Proving the ground-state spin of a seven-site cluster with 18 bonds as a site energy varies

The seven sites have one orbital each, and the 18 bonds are 1–2–…–7, 1–3, 1–4, 1–5, 1–6, 1–7, 2–4, 2–5, 2–6, 2–7, 3–5, 3–6 and 4–6. The Hamiltonian is H = −t Σ hᵢⱼ + U Σ nᵢ↑nᵢ↓, where hᵢⱼ = Σσ (c†ᵢσ cⱼσ + h.c.) hops along a bond. Here t = −1 and U = 6, so energies are in units of |t|.

Let H(λ) be this Hamiltonian with the energy of sites 1, 2 and 6 lowered by λ. E(S) is the finite model's lowest energy with five electrons and total spin S. Which spin is lowest at each point of 1.5 ≤ λ ≤ 6?

Lower bounds are rounded down, intervals where the spin is proved are rounded inwards, and those that contain a crossing outwards. Percentages come from the printed intervals.

Values on a grid prove nothing in between, but each E is a minimum of functions linear in λ, and so is concave. It therefore lies above the chord through any two lower bounds, between their points, and below the straight line ⟨H(λ)⟩ of any one trial state, whose slope is that state's occupation of the shifted sites, with a minus sign. The lower bounds below come from verified Cholesky factorizations (the numbers of multiplets are 490 for S = 1/2, 224 for S = 3/2 and 21 for S = 5/2; 0.9 s in all), and the lines from the lowest state at each point, rounded upwards.

λ | E(1/2) ≥ | line above E(1/2) | E(3/2) ≥ | line above E(3/2) | E(5/2) ≥ | line above E(5/2)
1.5 | −9.0861 | −4.9348 − 2.7674λ | −9.3377 | −5.2892 − 2.6989λ | −9.6056 | −5.8017 − 2.5358λ
2.8 | −12.7884 | −4.5998 − 2.9244λ | −12.9544 | −4.9414 − 2.8617λ | −12.9676 | −5.5919 − 2.6341λ
2.86 | −12.9640 | −4.5807 − 2.9312λ | −13.1263 | −4.9214 − 2.8688λ | −13.1258 | −5.5801 − 2.6383λ
4 | −16.3765 | −4.1599 − 3.0541λ | −16.4713 | −4.477 − 2.9985λ | −16.1758 | −5.3348 − 2.7102λ
4.5 | −17.9165 | −3.9396 − 3.1059λ | −17.9845 | −4.2407 − 3.0541λ | −17.5378 | −5.2197 − 2.7373λ
5 | −19.4823 | −3.697 − 3.157λ | −19.5255 | −3.9775 − 3.1095λ | −18.9127 | −5.1035 − 2.7618λ
5.1 | −19.8774 | 0.3836 − 3.9727λ | −19.8370 | −3.9216 − 3.1206λ | −19.1891 | −5.0803 − 2.7664λ
6 | −23.5102 | 1.0816 − 4.0986λ | −22.6904 | −3.3694 − 3.2201λ | −21.6961 | −4.8745 − 2.8035λ

The lines above E(5/2) from λ = 1.5 and 2.8 meet at λ ≈ 2.13428, at a height of −11.2138. The nearest rival chord, under E(3/2), is at −11.1023 there and clears both ends too, so S = 5/2 on that whole interval. Between λ = 5 and 5.1, the chord under E(1/2) minus the line −3.9775 − 3.1095λ above E(3/2) goes from 0.0427 to −0.04145, which gives S = 3/2 from 5 up to 5.050. Between λ = 5.1 and 5, the chord under E(3/2) minus the line 0.3836 − 3.9727λ above E(1/2) goes from 0.04017 to −0.0456, which gives S = 1/2 from 5.1 down to 5.0532. The points were chosen one at a time, each near the middle of a long stretch that was still open. Using every interval's chords and the lines from its two ends, they decide this much:

point added | proved | share of the range left open
1.5 and 6 | S = 5/2 on (1.5, 2.12); S = 1/2 on (5.28, 6) | 70%
4 | S = 5/2 on (1.5, 2.34); S = 3/2 on (3.21, 4.16); S = 1/2 on (5.18, 6) | 42%
4.5 | S = 5/2 on (1.5, 2.34); S = 3/2 on (3.21, 4.6); S = 1/2 on (5.15, 6) | 32%
2.8 | S = 5/2 on (1.5, 2.84); S = 3/2 on (2.88, 4.6); S = 1/2 on (5.15, 6) | 13%
5 | S = 5/2 on (1.5, 2.843); S = 3/2 on (2.872, 5.046); S = 1/2 on (5.123, 6) | 2.4%
5.1 | S = 5/2 on (1.5, 2.843); S = 3/2 on (2.872, 5.05); S = 1/2 on (5.054, 6) | 0.73%
2.86 | S = 5/2 on (1.5, 2.857); S = 3/2 on (2.8585, 5.0509); S = 1/2 on (5.0532, 6) | 0.084%

The sextet and the quartet cross somewhere in 2.8570 ≤ λ ≤ 2.8585. At λ = 2.86 their lines' slopes are −2.6383 and −2.8688, so raising λ favours the quartet. The quartet and the doublet cross somewhere in 5.0509 ≤ λ ≤ 5.0532. At λ = 5.1 their lines' slopes are −3.1206 and −3.9727, so raising λ favours the doublet.